Casimir bounds for V₈ as a triply bridged double cubane

Sites 1, 8 are V⁴⁺ (s = 1/2); sites 2…7 are V³⁺ (s = 1). H = Σ J Sᵢ·Sⱼ over 15 bonds (model values, cm⁻¹):
J = 30 on 2–3, 2–4, 3–4, 5–6, 5–7, 6–7
J = 20 on 1–2, 1–3, 1–4, 5–8, 6–8, 7–8
J = 10 on 2–7, 3–6, 4–5
Bound E₀, the lowest of its 2916 energies, by splitting H into solvable pieces.

Bounds are rounded outwards (lower ones down, upper ones up). Gaps, the slack and its shares come from the printed numbers.

If H is a sum of pieces, E₀ is at least the sum of their lowest eigenvalues. S(A) sums the spins on the sites A, so S(A)² = Σ s(s+1) + 2Σ Sᵢ·Sⱼ. Two such spins of sizes a and b, coupled to c (written a ⊗ b → c), have S(A)·S(B) = [c(c+1) − a(a+1) − b(b+1)]/2. Images are under the 12 symmetries generated by (3 4)(5 6), (2 3)(6 7) and (1 8)(2 5)(3 6)(4 7).

Minimizing each bond, E₀ ≥ −6×20×(1/2)×(1 + 1) − 6×30×1×(1 + 1) − 3×10×1×(1 + 1) = −540. That would need S₂·S(1,3,4,7) = −1 − 3×2 = −7, below its minimum −4.5.

A star is a site with some of its neighbours. A linear program shares the couplings among stars:
  5 S₂·S(1,3,4,7) ≥ −5×1×(7/2 + 1) = −22.5 [6 images]
  5 S₁·S(2,3,4) ≥ −5×(1/2)×(3 + 1) = −10; likewise S₈·S(5,6,7)
  10 S₂·S(1,3,4) ≥ −10×1×(5/2 + 1) = −35; likewise S₃·S(1,2,4), S₄·S(1,2,3), S₅·S(6,7,8), S₆·S(5,7,8) and S₇·S(5,6,8)
Pairs in several pieces get their full J: 10 + 2×5 = 20 on 1–2; 2×10 + 2×5 = 30 on 2–3; 2×5 = 10 on 2–7 (and pairs equivalent by symmetry). So E₀ ≥ −6×22.5 − 2×10 − 6×35 = −365. No weights do better: ⟨Sᵢ·Sⱼ⟩ = −2/3 on 1–2, 1–3, 1–4, 5–8, 6–8, 7–8; −17/12 on 2–3, 2–4, 3–4, 5–6, 5–7, 6–7; −1 on 2–7, 3–6, 4–5 obeys all such inequalities at this energy. But it makes S(1,2,3,4)² = 6.75 + 2×(−3×2/3 − 3×17/12) = −5.75, below its minimum 0.75.

Adding triangles and tetrahedra:
  10 S(1,2,3,4)² ≥ 10×(1/2)×(3/2) = 7.5; likewise S(5,6,7,8)²
  5 S₂·S(3,4,7) ≥ −5×1×(3 + 1) = −20; likewise S₃·S(2,4,6), S₄·S(2,3,5), S₅·S(4,6,7), S₆·S(3,5,7) and S₇·S(2,5,6)
Pairs in several pieces get their full J: 20 + 2×5 = 30 on 2–3; 2×5 = 10 on 2–7 (and pairs equivalent by symmetry). Subtract the squares' s(s+1) terms, 20×0.75 + 60×2 = 135. So E₀ ≥ 2×7.5 − 6×20 − 135 = −240. Bicliques such as S(1,2)·S(3,4) gain nothing.

S(A)², S(B)² and S(A)·S(B) commute, so mixed pieces are solvable too, bonded or not:
  5 S(2,3,4)·S(1,5,6,7) + 4 S(2,3,4)² + 1.5 S(1,5,6,7)² is least at 1 ⊗ 3/2 → 1/2: 5×(−2.5) + 4×2 + 1.5×3.75 = 1.125 [2 images]
  −3 S₁·S(5,6,7) + 0.75 S(5,6,7)² is least at 1/2 ⊗ 1 → 3/2: −3×0.5 + 0.75×2 = 0 [2 images]
  7.5 S(1,2,3,4)² ≥ 7.5×(1/2)×(3/2) = 5.625; likewise S(5,6,7,8)²
  −5 S₂·S(5,6) + 1.25 S(5,6)² is least at 1 ⊗ 2 → 3: −5×2 + 1.25×6 = −2.5 [6 images]
Pairs in several pieces get their full J: 15 + 5 = 20 on 1–2; 3 − 3 = 0 on 1–5; 15 + 8 + 3 + 2.5 + 1.5 = 30 on 2–3; 2×5 − 2×5 = 0 on 2–5; 2×5 = 10 on 2–7 (and pairs equivalent by symmetry). Subtract the squares' s(s+1) terms, 97.5×2 + 18×0.75 = 208.5. So E₀ ≥ 2×1.125 + 2×5.625 − 6×2.5 − 208.5 = −210.

Any state's mean energy bounds E₀ from above. A collinear state with 2, 3, 5, 8 down frustrates 1–4, 2–3, 5–8, 6–7 and gives −4×30 − 7×10 + 2×10 + 2×30 = −110. In a coupled state Sᵢ acts as gᵢS(A) (projection theorem), with g = 1 at first. Joining A to B adds the energy K times the product S(A)·S(B), where K = Σ J gᵢgⱼ over the bonds between them:
  Align S(1,3) to 3/2: g = 1/3 for s = 1/2 and 2/3 for s = 1, inner bonds 20×0.5 = 10.
  Align S(6,8) to 3/2: g = 1/3 for s = 1/2 and 2/3 for s = 1, inner bonds 20×0.5 = 10.
  S₅ with S₇, 1 ⊗ 1 → 1: product (2 − 2 − 2)/2 = −1, K = 30, energy −30; g scales by 1/2 and 1/2.
  S₂ with S₄, 1 ⊗ 1 → 1: product (2 − 2 − 2)/2 = −1, K = 30, energy −30; g scales by 1/2 and 1/2.
  S(5,7) with S(6,8), 1 ⊗ 3/2 → 1/2: product (0.75 − 2 − 3.75)/2 = −2.5, K = 2×30×(1/2)×(2/3) + 2×20×(1/3)×(1/2) = 80/3, energy −200/3; g scales by (2 − 2.5)/0.75 = −2/3 and 5/3.
  S(1,3) with S(5,6,7,8), 3/2 ⊗ 1/2 → 1: product (2 − 3.75 − 0.75)/2 = −1.25, K = 10×(2/3)×(10/9) = 200/27, energy −250/27; g scales by (3.75 − 1.25)/2 = 5/4 and −1/4.
  S(1,3,5,6,7,8) with S(2,4), 1 ⊗ 1 → 0: product (0 − 2 − 2)/2 = −2, K = 2×20×(5/12)×(1/2) + 2×30×(1/2)×(5/6) + 2×10×(1/12)×(1/2) = 205/6, energy −205/3.
So E₀ ≤ 2×10 − 2×30 − 200/3 − 250/27 − 205/3 = −4975/27, with S = 0.

method | certified E₀ | relative gap to −197.95
15 bonds | ≥ −540.00 | 173%
+ 74 stars | ≥ −365.00 | 84%
+ 10 triangles and tetrahedra | ≥ −240.00 | 21%
+ 9 bicliques | ≥ −240.00 | 21%
12 pieces as above | ≥ −210.00 | 6.1%
SDP, ⟨O†O⟩ ≥ 0 for O linear in the spins (6 moments, <0.1 s) | ≥ −250.01 | 26%
SDP, O quadratic (50 moments, 0.1 s) | ≥ −207.25 | 4.7%
collinear | ≤ −110.00 | 44%
coupled | ≤ −184.25 | 6.9%
diagonalization (blocks ≤ 145, <0.1 s) | −197.96 to −197.95 | 0

Uncertified ⟨Sᵢ·Sⱼ⟩, averaged over images, in the ground state (coupled state in brackets): −0.152 (−0.111) on 1–2, −0.813 (−0.889) on 2–3, −1.115 (−0.364) on 2–7. The last split's slack, −197.95 + 210 = 12.05, divides among its pieces by how far their means in that state (from unrounded correlations) exceed their minima:
piece | mean | minimum | share with images
−5 S₂·S(5,6) + 1.25 S(5,6)² | −1.05 | −2.5 | 72%
7.5 S(1,2,3,4)² | 7.22 | 5.625 | 26%
−3 S₁·S(5,6,7) + 0.75 S(5,6,7)² | 0.039 | 0 | 1%
5 S(2,3,4)·S(1,5,6,7) + 4 S(2,3,4)² + 1.5 S(1,5,6,7)² | 1.151 | 1.125 | <0.5%
Rounding makes the shares total 99%.

Diagonalization finds S = 0 for the ground state. It puts other total spins, led by 1, above −192.97, so at least 4.98 cm⁻¹ higher.